Moment hierarchy for the spin-2 Heisenberg model on the line graph of the ruby lattice, J = (0.3, 1, 0.4, 0.3)

Spins 2 sit on the infinite line graph of the ruby lattice (a site on each of its bonds, with two sites joined if those bonds meet). Its 2D cell has twelve sites (A1 to A6, B1 to B6), and B5(−1,0) is B5 shifted by (−1,0) cells. Each cell's 36 bonds form four symmetry classes:
class 1, J₁ = 0.3: A1–B1, A1–B2, A2–B5(−1,0), A2–B6, A3–B1, A3–B2, A4–B3, A4–B4(0,1), A5–B3(0,−1), A5–B4, A6–B5, A6–B6(1,0) (making squares)
class 2, J₂ = 1: A1–B3, A1–B6, A2–B1, A2–B3(−1,0), A3–B4, A3–B5, A4–B2, A4–B6(0,1), A5–B1, A5–B5(0,−1), A6–B2, A6–B4(1,0) (making dodecagons)
class 3, J₃ = 0.4: A1–A2, A1–A4, A2–A5(−1,1), A3–A5, A3–A6, A4–A6(−1,1) (making hexagons)
class 4, J₄ = 0.3: B1–B4, B1–B6, B2–B3, B2–B5, B3–B5, B4–B6 (making triangles)
H = Σ J Sᵢ·Sⱼ counts each bond once, with ħ = 1. Bound the ground-state energy per site, e.

Bounds and proved ranges are rounded outwards (lower ends down, upper ends up). Gaps and percentages come from the printed numbers.

Let c₁, c₂, c₃, c₄ be the means of ⟨S·S⟩ over each class. Then e = 0.3 c₁ + c₂ + 0.2 c₃ + 0.15 c₄. Adding angular momenta shows 2c₂ ≥ −10 on a two-arm star (A1, B3, B6), 2c₂ + c₃ ≥ −14 on a three-arm star (A1, A2, B3, B6) and 2c₁ + 2c₂ + c₃ + c₄ ≥ −12 on a tetrahedron (A1, A2, B1, B6). Multiplying by 0.3, 0.05 and 0.15 and summing gives e ≥ −5.5000.

Any state bounds e from above. These repeat a unit along the given cell vectors, perhaps with commuting or disjoint gates on top, so that interval arithmetic can evaluate them on the infinite lattice.
optimized unit | repeated by | e ≤
24 unentangled spins | (1,0) (1,−2) | −4.0666
24 spins with 72 commuting gates exp(−iθSᶻSᶻ), one a bond, in local axes | (1,0) (1,−2) | −4.6035
four 6-site clusters | (1,0) (1,−2) | −4.6230
four 6-site clusters joined by seven 2-site gates | (1,0) (1,−2) | −4.7610

The matrix ⟨P†Q⟩ over any list of operators is positive semidefinite in every state. A ground state averaged over symmetries keeps its energy, so entries can be equated under translations and 12 point operations, and many vanish or coincide by spin symmetries and time reversal. Optimizing over the remaining entries, or moments, is a semidefinite program, whose dual certificate is verified in interval arithmetic. Lists are centred on A1 and B1, with 1 included, and reach is the sum of an operator's sites' distances from the centre, in bonds. For example, with A1, B1, B3 as sites 0 to 2, the matrix's real part, summed over components, includes
P \ Q | S₀ | S₁ | S₂ | iS₀×S₁ | iS₀×S₂
S₀ | 6 | c₁ | c₂ | −c₁ | −c₂
S₁ | c₁ | 6 | ⟨S₁·S₂⟩ | c₁ | 0
S₂ | c₂ | ⟨S₁·S₂⟩ | 6 | 0 | c₂
iS₀×S₁ | −c₁ | c₁ | 0 | 36 − c₁ − ⟨(S₀·S₁)²⟩ | 6⟨S₁·S₂⟩ − Re⟨(S₀·S₁)(S₀·S₂)⟩
iS₀×S₂ | −c₂ | 0 | c₂ | 6⟨S₁·S₂⟩ − Re⟨(S₀·S₁)(S₀·S₂)⟩ | 36 − c₂ − ⟨(S₀·S₂)²⟩

rung | operators added (how many at each centre) | moments | e ≥ | relative gap to −4.7610 | uncertified c₁, c₂, c₃, c₄ | seconds
1 | Sᵢ to reach 1 (7+7) | 14 | −6.1677 | 30% | 3.34, −5.99, −3.67, −3.00 | <0.1
2 | Sᵢ to reach 2 (22+20) | 47 | −6.1677 | 30% | 3.34, −5.99, −3.67, −3.00 | <0.1
3 | Sᵢ·Sⱼ on bonds to reach 2 (12+13) | 102 | −6.1677 | 30% | 3.34, −5.99, −3.67, −3.00 | <0.1
4 | Sᵢ×Sⱼ on bonds to reach 3 (30+29) | 375 | −5.0044 | 5.1% | 1.35, −4.87, −1.71, −1.32 | 0.1
5 | rank-2 SᵢSⱼ on bonds to reach 2 (12+13) | 375 | −5.0044 | 5.1% | 1.35, −4.87, −1.71, −1.32 | 0.2
6 | products of spins two steps apart to reach 2 (72+63) | 1097 | −4.9655 | 4.3% | 1.40, −4.82, −1.75, −1.42 | 1
7 | three-spin products to reach 2 (60+60) | 1378 | −4.9529 | 4.0% | 1.38, −4.82, −1.69, −1.38 | 2
8 | Sᵢ to reach 5 (116+110) | 4431 | −4.9081 | 3.1% | 1.41, −4.77, −1.75, −1.42 | 30
Rank 2 is the symmetric traceless part of the tensor product, and pairs two steps apart get all three products. Three-spin products live on connected triples, as Sᵢ(Sⱼ·Sₖ) and Sᵢ·(Sⱼ×Sₖ). The levels of a two-arm star require 2c₂ ≥ −10, but rungs 1, 2 and 3 have −11.98, −11.98 and −11.98. Rung 4 has −9.74.

Starting from rung 7's −4.9529, each group of operators is either dropped or extended by one shell, and the extensions' gains were used to choose rung 8:
operators | e ≥ if dropped | next reach (how many) | moments | e ≥ if extended
Sᵢ | −5.0622 | 3 (45+42) | 2003 | −4.9405
Sᵢ·Sⱼ on bonds | −4.9678 | 3 (30+29) | 1544 | −4.9524
Sᵢ×Sⱼ on bonds | −5.0119 | 4 (50+45) | 1919 | −4.9503
rank-2 SᵢSⱼ on bonds | −4.9529 | 3 (30+29) | 1544 | −4.9529
products of spins two steps apart | −4.9879 | 3 (174+177) | 2844 | −4.9494
three-spin products | −4.9655 | not run | – | –
Dropping Sᵢ costs most, 0.1093 or 57% of that rung's gap. Of the extensions that were run, that of Sᵢ gains most, 0.0124 or 6.5% of that rung's gap.

Rung 8 raises the −5.5000 worked out above to −4.9081, with a separate certificate that isn't printed. So −4.9081 ≤ e ≤ −4.7610, which is 0.6944 to 0.8415 below the unentangled state's −4.0666. Minimizing and maximizing a mean under rung 7 and e ≤ −4.7610 bounds it too.
symmetry-averaged mean | rung 8, uncertified | best trial state | proved range
c₁ | 1.412 | 0.909 | −2.298 to 2.645
c₂ | −4.768 | −4.710 | −4.880 to −4.420
c₃ | −1.755 | −0.962 | not run
c₄ | −1.418 | −0.877 | −2.392 to 2.310
S·S on A1–A3 (2 steps) | −1.068 | not run | −3.286 to 2.408
S·S on A1–B4 (2 steps) | 1.190 | not run | −2.312 to 2.459
S·S on A1–B1(0,1) (3 steps) | 1.060 | not run | −2.636 to 2.704
S·S on A1–A3(−1,1) (3 steps) | −0.852 | not run | not run
S·S on A1–B3(−1,1) (4 steps) | 1.060 | not run | not run

At other values of the spin S, rung 7 and a state with commuting gates, its repeating unit and angles chosen afresh for each row, give these bounds, beside the rung's uncertified means, all divided by S²:
S | e/S² ≥ | e/S² ≤ | relative gap | c₁ | c₂ | c₃ | c₄ | S·S on A1–A3
1/2 | −1.9114 | −1.6364 | 17% | 0.10 | −1.87 | −0.24 | −0.17 | −0.12
1 | −1.4686 | −1.2877 | 14% | 0.18 | −1.43 | −0.29 | −0.22 | −0.17
3/2 | −1.3135 | −1.1985 | 9.6% | 0.28 | −1.28 | −0.37 | −0.30 | −0.23
5/2 | −1.1942 | −1.1185 | 6.8% | 0.39 | −1.16 | −0.46 | −0.38 | −0.29
3 | −1.1652 | −1.1046 | 5.5% | 0.41 | −1.13 | −0.48 | −0.40 | −0.30